Weighted clusters for the spin-1 bilinear-biquadratic model on a planar tiling (3³; 3⁶; 3⁸), J = (0.2, 1, 0.2), b = −1

Spins 1 sit on an infinite planar tiling with the polygons (3³; 3⁶; 3⁸) around its vertices. Its 2D cell has six sites (A1 to A3, B, C1, C2), and A2(1,−1) is A2 shifted by (1,−1) cells. Each cell's 18 bonds form three symmetry classes:
class 1, J₁ = 0.2: A1–A2, A1–A2(1,−1), A1–A3, A1–A3(0,−1), A2–A3, A2–A3(−1,0) (making a connected net)
class 2, J₂ = 1: A1–C1(0,−1), A1–C2, A2–C1(−1,0), A2–C2, A3–C1, A3–C2 (making a connected net)
class 3, J₃ = 0.2: A1–B, A1–B(1,0), A2–B, A2–B(0,1), A3–B(1,0), A3–B(0,1) (making a connected net)
H = Σ J [Sᵢ·Sⱼ + b (Sᵢ·Sⱼ)²] counts each bond once, with b = −1 and ħ = 1. Bound the ground-state energy per site, e.

Bounds are rounded outwards (lower ones down, upper ones up). Unless stated otherwise, gaps and percentages come from the printed numbers.

Let c₁, c₂, c₃ be the means of ⟨S·S⟩ over each class and q₁, q₂, q₃ those of ⟨(S·S)²⟩ over each class. Then e = 0.2 c₁ + c₂ + 0.2 c₃ − 0.2 q₁ − q₂ − 0.2 q₃. One bond has S·S = −2, −1, 1 at total spin 0, 1, 2, with levels −1.2, −0.4, 0 in classes 1 and 3; −6, −2, 0 in class 2. Term by term, e ≥ −2 × 1.2 − 6 = −8.4000.

Any state bounds e from above. These repeat a unit along the given cell vectors, perhaps with commuting or disjoint gates on top, so that interval arithmetic can evaluate them on the infinite lattice.
optimized unit | repeated by | e ≤
six unentangled spins | (1,0) (0,1) | −3.6 + 10⁻⁶
one 10-site and two 1-site clusters | (1,0) (1,−2) | −4.1265
two 10-site and four 1-site clusters joined by eight 3-site gates | (2,−2) (1,1) | −4.2719

For Anderson's cluster bound, spread one cell's total couplings, 1.2 for c₁, 6 for c₂, 1.2 for c₃, −1.2 for q₁, −6 for q₂ and −1.2 for q₃, over the matching terms in a cluster, to make an operator W. Averaged over its symmetry copies, ⟨W⟩ = 6e in the ground state, so e ≥ λ/6 for its lowest eigenvalue λ. The weights can be tuned, and other terms added with weights that cancel over equivalent places, since neither changes that average. These are five of 31 clusters tried with tuned weights, each the best trade-off of bound and simplicity in its size range, except III, picked as a weaker contrast:
I, C1 with its three neighbours and one further site: C1, A1(0,1), A3, A2(1,0), B(1,0)
II, A1 with five of its eight neighbours: A1, C2, A2, A3, B(1,0), A2(1,−1)
III, C1 with its three neighbours and three further sites: C1, A3, A1(0,1), A2(1,0), B(1,0), B(0,1), B(1,1)
IV, a class-3 bond with six of its ten neighbours: A1, B, A2, A3(0,−1), C2, C1(0,−1), A3, A2(1,−1)
V, C1 with its three neighbours and six further sites: C1, A3, A1(0,1), A2(1,0), B(1,0), B(0,1), B(1,1), C2, C2(1,0), C2(0,1)

The table has certified lower bounds on e, with the number of free weights in brackets. The gap is from a row's best bound to the best trial state's energy, relative to 2.4052, that state's depth below the infinite-temperature energy −28/15.
cluster | sites | bonds by class | equal weights | tuned weights | added pair terms | added four-site terms | gap | seconds
I | 5 | 3+3+2 | −4.7212 | −4.6942 (4) | none free | −4.6942 (5) | 18% | 0.2
II | 6 | 4+3+3 | −4.6627 | −4.5923 (14) | none free | −4.5916 (22) | 13% | 0.4
III | 7 | 3+3+6 | −4.6087 | none free | none free | none free | 14% | <0.1
IV | 8 | 6+6+3 | −4.5793 | −4.5028 (10) | −4.4990 (14) | −4.4949 (44) | 9.3% | 3
V | 10 | 3+6+6 | −4.7894 | −4.4474 (2) | −4.4083 (4) | not run | 5.7% | 25
On V, tuned weights close 66% of the gap from −4.7894 and added pair terms 7.6%. The 6 sites of II beat the 7 of III by 0.0171.

Number the sites of V from 1 to 10. Each row's terms share its weight evenly.
for | terms | equal weight | mean in a ground state of that W | tuned weight
c₁ | 2–3, 2–4, 3–4 | 1.2 | 0.257 | 1.2
c₂ | 1–2, 1–3, 1–4 | 3 | −0.862 | 6
c₂ | 2–8, 3–10, 4–9 | 3 | −1.720 | 0
c₃ | 2–5, 2–6, 3–6, 3–7, 4–5, 4–7 | 1.2 | −0.550 | 1.2
q₁ | 2–3, 2–4, 3–4 | −1.2 | 1.301 | −1.2
q₂ | 1–2, 1–3, 1–4 | −3 | 2.218 | −4.2
q₂ | 2–8, 3–10, 4–9 | −3 | 3.451 | −1.8
q₃ | 2–5, 2–6, 3–6, 3–7, 4–5, 4–7 | −1.2 | 1.726 | −1.2
Equal weights let q₂ be 2.218 on 1–2 but 3.451 on the equivalent 2–8. Tuning gives these two terms the weights −1.4 and −0.60, and both means become 2.560 in a mixture of the tuned W's lowest states. For total Sᶻ = 2, 3, 4, 5, 6, W's lowest levels are −26.6848, −26.6848, −26.6848, −24.7302, −24.0720, and no other sector goes below the least of them. With these rounded weights, interval Cholesky factorization proves W ≥ −26.6848, so e ≥ −4.4475. The table's −4.4474 comes from a separate certificate, with the weights tuned to seven decimals.

That optimum still tells apart operators that the lattice makes equivalent. Added terms equalize the sets (a) and (b) in turn.
set | added terms | mean just before its turn | weight
(a) | S·S on 1–5, 1–6, 1–7 | 0.683 | −1.5
(a) | S·S on 5–8, 5–9, 6–8, 6–10, 7–9, 7–10 | 0.894 | 1.5
(b) | (S·S)² on 1–5, 1–6, 1–7 | 1.139 | −0.3
(b) | (S·S)² on 5–8, 5–9, 6–8, 6–10, 7–9, 7–10 | 1.250 | 0.3
The eight earlier weights are now 1.2, 4.7, 1.3, 1.2, −1.2, −4.9, −1.1, −1.2. With this rounding, W ≥ −26.4598, so e ≥ −4.4100, a gain of 0.0375. With unrounded weights, the two steps bring 88% and 12% of the gain. The table's −4.4083 comes from a separate certificate, with the weights tuned to seven decimals.

The best lower bound is the table's entry for V with added pair terms, whose certificate isn't printed. So −4.4083 ≤ e ≤ −4.2719, which is 0.6719 to 0.8083 below the unentangled state's −3.6.
uncertified mean | optimum of cluster V | best trial state | difference × coefficient in e
c₁ | 0.6963 | 0.7620 | 0.0131
c₂ | −1.1563 | −1.1686 | −0.0123
c₃ | −0.9408 | −0.8441 | 0.0193
q₁ | 1.1966 | 1.1008 | 0.0192
q₂ | 2.5349 | 2.4864 | 0.0485
q₃ | 2.1441 | 1.9020 | 0.0484
The last column adds up to 0.1362, which differs from cluster V's gap of 0.1364 owing to rounding.

Retuning cluster IV, without added terms, at other values of b gives these bounds, beside some of its uncertified means:
b | e ≥ | q₁ | q₂ | q₃
−1.75 | −6.9872 | 1.46 | 2.57 | 2.50
−1.5 | −6.1503 | 1.32 | 2.56 | 2.50
−1.25 | −5.3226 | 1.22 | 2.55 | 2.49
−0.75 | −3.6919 | 1.11 | 2.51 | 2.43
−0.5 | −2.8929 | 1.06 | 2.48 | 2.39
0 | −1.3525 | 1.01 | 2.31 | 2.27
Used as a trial state at another b, the original ground state has energy e + (0.2 q₁ + q₂ + 0.2 q₃)(b + 1), which can't be below that row's bound. Since e ≤ −4.2719, b = 0 gives 0.2 q₁ + q₂ + 0.2 q₃ ≥ (−1.3525 + 4.2719)/1 ≥ 2.919 and b = −1.75 gives 0.2 q₁ + q₂ + 0.2 q₃ ≤ (−6.9872 + 4.2719)/(−0.75) ≤ 3.621.